Choosing moments to bound the energy of a seven-site cluster with 15 bonds in the attractive Hubbard model

The seven sites have one orbital each, and the 15 bonds are 1–2–…–7, 1–5, 1–6, 1–7, 2–6, 2–7, 3–5, 3–6, 3–7 and 5–7. The Hamiltonian is H = −t Σ hᵢⱼ + U Σ nᵢ↑nᵢ↓, where hᵢⱼ = Σσ (c†ᵢσ cⱼσ + h.c.) hops along a bond. Here t = −1 and U = −4, so energies are in units of |t|.

E₀ is the lowest energy of this finite lattice model with eight electrons. Which of nine families of constraints raise a lower bound on it most?

Bounds are rounded outwards (lower ones down, upper ones up), and in the table of candidates, shares between 1.5% and 2% are rounded down. Unless stated otherwise, gaps and percentages come from the printed numbers.

The one-electron levels are −2, −1.753, −1, −0.759, 0, 1 and 4.511, so eight free electrons close a shell below a gap of 0.759, at a total of −11.02. With the interaction, the best determinant found gives E₀ ≤ −21.4087, and a Lanczos vector of spin 0 over 1225 determinants gives E₀ ≤ −22.2875. Their difference, 0.8788, serves as the correlation energy.

A ground state makes the matrix ⟨A†B⟩ positive semidefinite for A, B in any list of operators, and has ⟨A†(Σnᵢ − 8)⟩ = 0, so the least ⟨H⟩ under these conditions is a lower bound. The first list has 1, cᵢσ, nᵢ, nᵢ↑nᵢ↓, cᵢ↑cᵢ↓, the spins Sᵢ and their adjoints. Averaging over spin rotations and the four permutations of the sites that preserve H leaves 75 unknown moments, and the bound is −27.0229, which up to rounding is the free value plus U for four pairs. No state has the optimal moments found. They make site 3 empty, single and double with probabilities p₀ = 0.530, p₁ = 0.000 and p₂ = 0.470, for which Cauchy–Schwarz limits √(⟨h₂₃⟩² + ⟨h₃₄⟩² + ⟨h₃₅⟩² + ⟨h₃₆⟩² + ⟨h₃₇⟩²) to √(8p₁)(√p₀ + √p₂) = 0.00, yet they have √(1.114² + 1.229² + 0.119² + 0.467² + 0.467²) = 1.79.

At site 1 the equations of motion are
  [c₁↑, H] = c₂↑ + c₅↑ + c₆↑ + c₇↑ − 4n₁↓c₁↑,
  [n₁↓c₁↑, H] = −4n₁↓c₁↑ + (n₁↓c₂↑ − S⁻₁c₂↓ + c†₂↓c₁↑c₁↓) + (n₁↓c₅↑ − S⁻₁c₅↓ + c†₅↓c₁↑c₁↓) + (n₁↓c₆↑ − S⁻₁c₆↓ + c†₆↓c₁↑c₁↓) + (n₁↓c₇↑ − S⁻₁c₇↓ + c†₇↓c₁↑c₁↓).
They suggest some of these nine candidates, each taken together with adjoints, spin-rotated images and i ↔ j:
- Hubbard operators: nᵢ↓cᵢ↑ on the 7 sites
- singlet pairs: cᵢ↑cⱼ↓ − cᵢ↓cⱼ↑ on the 15 bonds
- triplet pairs: cᵢ↑cⱼ↑ on the 15 bonds
- spin-dressed electrons: Sᶻᵢcⱼ↑ + S⁻ᵢcⱼ↓ on the 15 bonds
- pair-dressed holes: c†ⱼ↓cᵢ↑cᵢ↓ on the 15 bonds
- spin-3/2 operators: S⁺ᵢcⱼ↓ on the 15 bonds
- spin-dressed Hubbard operators: Sᶻᵢ(nⱼ↓ − ½)cⱼ↑ + S⁻ᵢ(nⱼ↑ − ½)cⱼ↓ on the 15 bonds
- distant charge dressings: nᵢcₖ↑ on the 6 pairs i, k two bonds apart
- three-site density matrices: ρ ⪰ 0 on the 27 connected triples

Each round tries every candidate left. The table gives the share of the remaining gap that it closes, and the best is kept. A row ends when its family is kept. We stop after six rounds. Figures for sets whose bounds aren't printed use unrounded values.

candidate | round 1 | round 2 | round 3 | round 4 | round 5 | round 6
Hubbard operators | 84%
singlet pairs | 0.4% | 0% | 6% | 1.8% | 1.6% | 3%
triplet pairs | 0% | 0% | 0% | 0% | 0.2% | 1.5%
spin-dressed electrons | 57% | 22% | 22%
pair-dressed holes | 0% | 14% | 22% | 30%
spin-3/2 operators | 0% | 0% | 5% | 11% | 4% | 1.8%
spin-dressed Hubbard operators | 20% | 12% | 9% | 12% | 11% | 15%
distant charge dressings | 0% | 12% | 7% | 10% | 24%
three-site density matrices | 71% | 48%

round | added | moments | largest block | seconds for the kept set | E₀ ≥ | gap/correlation energy
1 | Hubbard operators | 102 | 8 | 0.03 | −23.0257 | 84%
2 | three-site density matrices | 720 | 8 | 0.7 | −22.6715 | 44%
3 | spin-dressed electrons | 793 | 19 | 0.8 | −22.5857 | 34%
4 | pair-dressed holes | 951 | 30 | 1.2 | −22.4952 | 24%
5 | distant charge dressings | 1114 | 36 | 2.0 | −22.4453 | 18%
6 | spin-dressed Hubbard operators | 1469 | 47 | 3.5 | −22.4224 | 15%

The pair-dressed holes work together with the Hubbard operators: they raise the bound by under 0.001 in round 1, but by 0.103 in round 2. Once the Hubbard operators are in, the gain from three-site density matrices falls from 3.369 to 0.3542. Leaving one family out of the final set multiplies its gap by 4.9 (Hubbard operators), 1.73 (three-site density matrices), 1.50 (spin-dressed electrons), 1.69 (pair-dressed holes), 1.37 (distant charge dressings) and 1.17 (spin-dressed Hubbard operators).

Here are some uncertified moments of the optima found, beside the symmetry-averaged trial state's. Spin correlations are left out where the energy needn't fix them yet.

moment | round 1 | round 2 | round 6 | trial state
⟨n₁⟩ | 1.006 | 0.973 | 0.965 | 0.964
⟨n₃⟩ | 1.096 | 1.085 | 1.075 | 1.064
⟨n₄⟩ | 0.773 | 0.774 | 0.794 | 0.768
⟨n₆⟩ | 1.511 | 1.556 | 1.564 | 1.588
⟨n₁↑n₁↓⟩ | 0.420 | 0.380 | 0.376 | 0.369
⟨n₃↑n₃↓⟩ | 0.447 | 0.429 | 0.417 | 0.406
⟨n₄↑n₄↓⟩ | 0.308 | 0.292 | 0.305 | 0.289
⟨n₆↑n₆↓⟩ | 0.655 | 0.668 | 0.672 | 0.681
⟨h₁₂⟩ | −0.515 | −0.364 | −0.348 | −0.325
⟨h₁₅⟩ | −0.680 | −0.796 | −0.767 | −0.798
⟨h₁₆⟩ | −0.660 | −0.684 | −0.673 | −0.684
⟨h₃₄⟩ | −0.902 | −0.920 | −0.883 | −0.872
⟨h₃₅⟩ | −0.465 | −0.354 | −0.375 | −0.341
⟨h₃₆⟩ | −0.527 | −0.513 | −0.516 | −0.509
⟨h₆₇⟩ | −0.730 | −0.742 | −0.706 | −0.707
⟨S₁·S₂⟩ | – | −0.017 | −0.014 | −0.015
⟨S₁·S₅⟩ | – | −0.047 | −0.041 | −0.044
⟨S₁·S₆⟩ | – | −0.025 | −0.036 | −0.037
⟨S₃·S₄⟩ | – | −0.063 | −0.054 | −0.054
⟨S₃·S₅⟩ | – | −0.017 | −0.018 | −0.017
⟨S₃·S₆⟩ | – | −0.021 | −0.024 | −0.025

With the multipliers checked in interval arithmetic, the families kept give −22.4224 ≤ E₀ ≤ −22.2875. For other values of U, here is the bracket with the first list and Hubbard operators, and the share of it that one more family closes.

U | −8 | −2 | 1 | 2 | 4 | 8 | 16
E₀ ≤ | −36.041 | −16.248 | −8.710 | −6.587 | −3.011 | 2.325 | 11.446
E₀ ≥ | −37.061 | −16.587 | −8.846 | −7.054 | −4.138 | 0.877 | 9.957
singlet pairs | 0% | 0% | 0% | 1% | 5% | 4% | 2%
triplet pairs | 0% | 0% | 0% | 0% | 0% | 0% | 0%
spin-dressed electrons | 14% | 30% | 64% | 64% | 60% | 68% | 67%
pair-dressed holes | 11% | 18% | 11% | 5% | 5% | 5% | 4%
spin-3/2 operators | 0% | 0% | 0% | 0% | 0% | 0% | 0%
spin-dressed Hubbard operators | 8% | 16% | 17% | 13% | 14% | 19% | 28%
distant charge dressings | 6% | 22% | 16% | 11% | 11% | 12% | 15%
three-site density matrices | 62% | 39% | 31% | 46% | 49% | 58% | 66%